Ground-state bootstrap of an anharmonic well in a magnetic field

A spinless particle of unit mass and charge moves in ℝ², with ħ = 1, in a uniform field B = 1 across the plane. H = ½(p − A)² + V, with A = ½B(−y, x) and
  V = 2x² + 0.25x⁴ − 2y² + 0.25y⁴ − 0.25x.
Bound the ground energy E₀ on both sides.

Bounds, including those on V and trial energies, are rounded outwards (lower ones down, upper ones up). Widths, growth factors and percentages come from the printed numbers, and keep two significant digits.

Expanded,
  H = 0.5p_x² + 0.5p_y² − 0.5xp_y + 0.5yp_x + 0.25x⁴ + 0.25y⁴ + 2.125x² − 1.875y² − 0.25x.
Means are averaged over the symmetry y → −y with complex conjugation. The equations of motion are
  i[H, x] = p_x + 0.5y
  i[H, y] = p_y − 0.5x
  i[H, p_x] = 0.5p_y − x³ − 4.25x + 0.25
  i[H, p_y] = −0.5p_x − y³ + 3.75y
and stationarity gives
  O = y: ⟨p_y⟩ − 0.5⟨x⟩ = 0
  O = p_x: 0.5⟨p_y⟩ − ⟨x³⟩ − 4.25⟨x⟩ + 0.25 = 0
  O = xy: ⟨xp_y⟩ + ⟨yp_x⟩ − 0.5⟨x²⟩ + 0.5⟨y²⟩ = 0
  O = xp_x: ⟨p_x²⟩ + 0.5⟨xp_y⟩ + 0.5⟨yp_x⟩ − ⟨x⁴⟩ − 4.25⟨x²⟩ + 0.25⟨x⟩ = 0
  O = yp_y: ⟨p_y²⟩ − 0.5⟨xp_y⟩ − 0.5⟨yp_x⟩ − ⟨y⁴⟩ + 3.75⟨y²⟩ = 0
No operator lowers the ground energy, so ⟨O†[H, O]⟩ ≥ 0:
  O = x − iy: −⟨xp_y⟩ + ⟨yp_x⟩ + 0.5⟨x²⟩ + 0.5⟨y²⟩ + 1 ≥ 0
  O = p_x + ip_y: −0.5⟨p_x²⟩ − 0.5⟨p_y²⟩ + ⟨x³p_y⟩ − ⟨y³p_x⟩ + 4.25⟨xp_y⟩ + 3.75⟨yp_x⟩ − 0.25⟨p_y⟩ + 1.5⟨x²⟩ + 1.5⟨y²⟩ + 0.25 ≥ 0
  O = p_x − ip_y: 0.5⟨p_x²⟩ + 0.5⟨p_y²⟩ − ⟨x³p_y⟩ + ⟨y³p_x⟩ − 4.25⟨xp_y⟩ − 3.75⟨yp_x⟩ + 0.25⟨p_y⟩ + 1.5⟨x²⟩ + 1.5⟨y²⟩ + 0.25 ≥ 0
  O = p_x − ix: −⟨p_x²⟩ + 0.5⟨xp_y⟩ − 0.5⟨yp_x⟩ − ⟨x⁴⟩ − 2.75⟨x²⟩ + 0.25⟨x⟩ + 2.625 ≥ 0
  O = p_y − iy: −⟨p_y²⟩ + 0.5⟨xp_y⟩ − 0.5⟨yp_x⟩ − ⟨y⁴⟩ + 5.25⟨y²⟩ − 1.375 ≥ 0

The lowest Landau level and V ≥ −4.008, which a sum of squares proves, give E₀ ≥ −3.508. With mixed moments, H equals −3 + v†Gv, where the positive pivots of G's Gaussian elimination show that it is a sum of squares:
  v = (p_y, ip_x, y², x², iy, x, 1), G = [0.5, −0.208, 0, 0, −0.1555, −0.25, 0; −0.208, 0.5, 0, 0.0118, 0.25, 1.031, −0.0523; 0, 0, 0.25, 0, 0, 0, −1.004; 0, 0.0118, 0, 0.25, 0.00527, 0, −0.0564; −0.1555, 0.25, 0, 0.00527, 0.133, 0.4932, −0.0235; −0.25, 1.031, 0, 0, 0.4932, 2.2378, −0.1132; 0, −0.0523, −1.004, −0.0564, −0.0235, −0.1132, 4.1865], pivots ≈ 0.50, 0.41, 0.25, 0.25, 0.0016, 0.032, 0.14
So E₀ ≥ −3.

By themselves, squares O†O with O above weight 2 add nothing, since their leading terms can't cancel. They count in the rows that impose both ⟨O†O⟩ ≥ 0 and ⟨O†[H, O]⟩ ≥ 0. The weights are 1 for x and y and 2 for each momentum. The table has the least and greatest ⟨H⟩ that the constraints allow, for all O up to a weight, from exactly checked semidefinite duals. The width between them is relative to E₀ − min V ≈ 2.44.

constraints | free moments | lower | upper | width | seconds
squares only | 16 | −2.86 | none | — | 0.01
both, weight 2 | 13 | −2.86 | −0.06 | 1.1 | 0.03
both, weight 3 | 27 | −1.71 | −0.09 | 0.66 | 0.07
both, weight 4 | 43 | −1.5778 | −1.32 | 0.11 | 0.4
both, weight 5 | 70 | −1.57048 | −1.5663 | 0.0017 | 2
both, weight 6 | 99 | −1.5699115 | −1.5673 | 0.0011 | 12
both, weight 7 | 143 | −1.56990454 | −1.56976 | 5.9×10⁻⁵ | 59

A trial state with 46 oscillator states a mode gives E₀ ≤ −1.56990441. With constraints left out at weight 5, each bound's distance from the opposite end of the best interval, [−1.56990454, −1.56990441], grows by the factor in brackets:

restriction | lower | upper
momenta appear in no product | −1.84 (×470) | −0.09 (×410)
no product of two momenta | −1.5759 (×10) | −1.40 (×47)
no O above weight 2 mixes variables | −1.5777 (×14) | −1.45 (×33)
⟨O†[H, O]⟩ ≥ 0 only to weight 4, stationarity kept | −1.5778 (×14) | −1.32 (×69)
⟨O†O⟩ only to weight 4 | −1.5711 (×2.1) | −1.558 (×3.3)

With ⟨H⟩ at most the trial state's energy, the constraints bound other means, beside uncertified values.

mean of | certified at weight 5 | an optimum with squares only
L = xp_y − yp_x | [1.6924, 1.6968] | 1.70
x² + y² | [3.8226, 3.8276] | 4.24
x | [0.05362, 0.05364] | 0.054
x² − y² | [−3.3706, −3.3659] | −3.79
(x² + y²)² | [17.385, 17.415] | 17.95

The trial states (x + iy)ᵐ exp(−(x² + y²)/4v) have energies
  m = 0: 0.25/v + 0.25v + 1.5v² ≤ 0.965 at v = 0.41
  m = 1: 0.5/v − 0.5 + 0.5v + 4.5v² ≤ 1.653 at v = 0.36
At B = 0, weight 5 and a trial state put the ground energy in [−1.6269, −1.6254], so the diamagnetic shift is in [0.05549, 0.05700]. Keeping the zero-field state adds B²⟨x² + y²⟩/8 ≈ 0.477, which is 740% above the shift's upper bound. In other fields, at weight 5:

B | E₀ | ⟨xp_y − yp_x⟩
0.5 | [−1.6123, −1.6055] | [0.838, 0.852]
1.5 | [−1.5040, −1.5016] | [2.564, 2.580]
2 | [−1.4152, −1.4139] | [3.4534, 3.4634]